Consistent marginals for the spin-(1, ½, 1) Heisenberg period-three chain

Each cell n ∈ ℤ has spins aₙ, bₙ and cₙ of lengths 1, ½ and 1 (ħ = 1), and

H = Σₙ [aₙ·bₙ − bₙ·cₙ + 1.5 cₙ·aₙ₊₁].

Bound the ground-state energy per cell, e, by requiring a cluster's density matrix to look translation invariant.

Gaps and percentages come from the printed, rounded numbers, unless stated otherwise.

On the consecutive sites b₁, c₁, a₂, b₂, c₂, a₃ (written b₁…a₃), sharing each term equally among its copies gives

K = a₂·b₂ − (1/2) (b₁·c₁ + b₂·c₂) + (3/4) (c₁·a₂ + c₂·a₃),

whose translates add up to H. The lowest sectors of K begin at −3.305 for total spin 0 (9 multiplets), −3.842 for 1 (21) and −3.145 for 2 (21). So e ≥ −3.842 (bounds are verified and rounded outwards). Averaged over translations, the true state has the same reduced density matrix (marginal) on b₁c₁a₂ and b₂c₂a₃, and minimizing ⟨K⟩ under that condition raises the bound to −3.656. To see what matters, each row below requires one more operator to have the same mean on all its copies in the cluster. Each was picked for its gain and simplicity, from up to 13 tried at that step.

operator | copies' means in the previous optimal density matrix | e ≥ | part of the full gain so far | lost if only this row is dropped (from unrounded values)
cₙ·aₙ₊₁ | −1.55, −1.96 | −3.696 | 78% | 57%
bₙ·aₙ₊₁ | −0.35, −0.53 | −3.6772 | 89% | 19%
bₙ·cₙ | 0.395, 0.359 | −3.657 | 99.5% | 11%

The multipliers of these conditions add terms that cancel between translates. Rounded, they give the certificate

K′ = a₂·b₂ + 0.4 b₁·c₁ − 1.4 b₂·c₂ + 1.2 c₁·a₂ + 0.3 c₂·a₃ + 0.55 b₁·a₂ − 0.55 b₂·a₃.

The lowest sectors of K′ begin at −3.659 for total spin 0, −3.657 for 1 and −3.646 for 2. So e ≥ −3.659. The last row's −3.657 uses the multipliers before rounding, and the full −3.656 uses all the conditions, in separate certificates.

On c₁…c₃, equal shares give −3.7135, and equal marginals on c₁…c₂ and c₂…c₃ give −3.6451.

operator | copies' means in the previous optimal density matrix | e ≥ | part of the full gain so far | lost if only this row is dropped (from unrounded values)
cₙ·cₙ₊₁ | 0.38, 0.66 | −3.6960 | 26% | 31%
bₙ·cₙ | 0.362, 0.438 | −3.6865 | 39% | 30%
cₙ·aₙ₊₁ | −1.807, −1.739 | −3.6775 | 53% | 42%
aₙ·cₙ | −0.57, −0.40 | −3.6614 | 76% | 43%
aₙ·bₙ | −0.683, −0.611 | −3.6461 | 99% | 22%

Rounded, the multipliers of these conditions give

K″ = 0.18 a₂·b₂ + 0.82 a₃·b₃ − 0.92 b₂·c₂ − 0.08 b₃·c₃ + 0.1 c₁·a₂ + 1.4 c₂·a₃ − 0.24 c₁·c₂ + 0.24 c₂·c₃ − 0.26 a₂·c₂ + 0.26 a₃·c₃.

The lowest sectors of K″ begin at −3.64953 for total spin 1, −3.647 for 2 and −3.639 for 3. So e ≥ −3.6496. The last row's −3.6461 uses the multipliers before rounding, and the full −3.6451 uses all the conditions, in separate certificates.

Matrix-product states of bond dimension χ give e ≤ −3.435 (χ = 2), −3.6390 (χ = 4) and −3.6397 (χ = 8 to 32). The best product state found has −2.5000, so the correlation energy is about 1.1397. The table's three lower bounds impose no condition, equal means for the terms of H, and equal marginals. The gap from the third to −3.6397 is given relative to the correlation energy.

best cluster tried of each length | states | no condition | terms of H | marginals | gap | time
b₁…b₂ | 36 | −3.704 | −3.704 | −3.704 | 5.6% | 0.05 s
b₁…c₂ | 108 | −3.712 | −3.699 | −3.699 | 5.2% | 0.05 s
b₁…a₃ | 324 | −3.842 | −3.693 | −3.656 | 1.4% | 0.09 s
c₁…c₃ | 972 | −3.7135 | −3.677 | −3.6451 | 0.47% | 0.2 s
a₁…b₃ | 1944 | −3.764 | −3.663 | −3.6431 | 0.30% | 0.4 s
b₁…a₄ | 5832 | −3.755 | −3.662 | −3.6418 | 0.18% | 3 s

Hence −3.6418 ≤ e ≤ −3.6397. The lower bound comes from the marginals on b₁…a₄, by a separate certificate that is not printed. On b₁…a₄, operators outside H close 91% of the gap left at −3.662.

uncertified mean | optimum on 6 spins | on 9 | trial state
aₙ·bₙ | −0.668 | −0.658 | −0.657
bₙ·cₙ | 0.368 | 0.354 | 0.351
cₙ·aₙ₊₁ | −1.747 | −1.753 | −1.755
bₙ·aₙ₊₁ | −0.399 | −0.376 | −0.370

With coefficient g on O = cₙ·aₙ₊₁, equal marginals within a₁…b₃ and freshly optimized trial states with χ ≤ 16 give:

g | e ≥ | e ≤ | product state | gap | ⟨O⟩ at the optimum | in the trial state
0.375 | −1.8229 | −1.8129 | −1.3750 | 2.3% | −1.408 | −1.416
0.75 | −2.3871 | −2.3797 | −1.7500 | 1.2% | −1.579 | −1.586
1.5 | −3.6431 | −3.6397 | −2.5000 | 0.30% | −1.751 | −1.755
2.25 | −4.9937 | −4.9922 | −3.2500 | 0.086% | −1.842 | −1.843
3 | −6.39607 | −6.39535 | −4.00000 | 0.030% | −1.893 | −1.894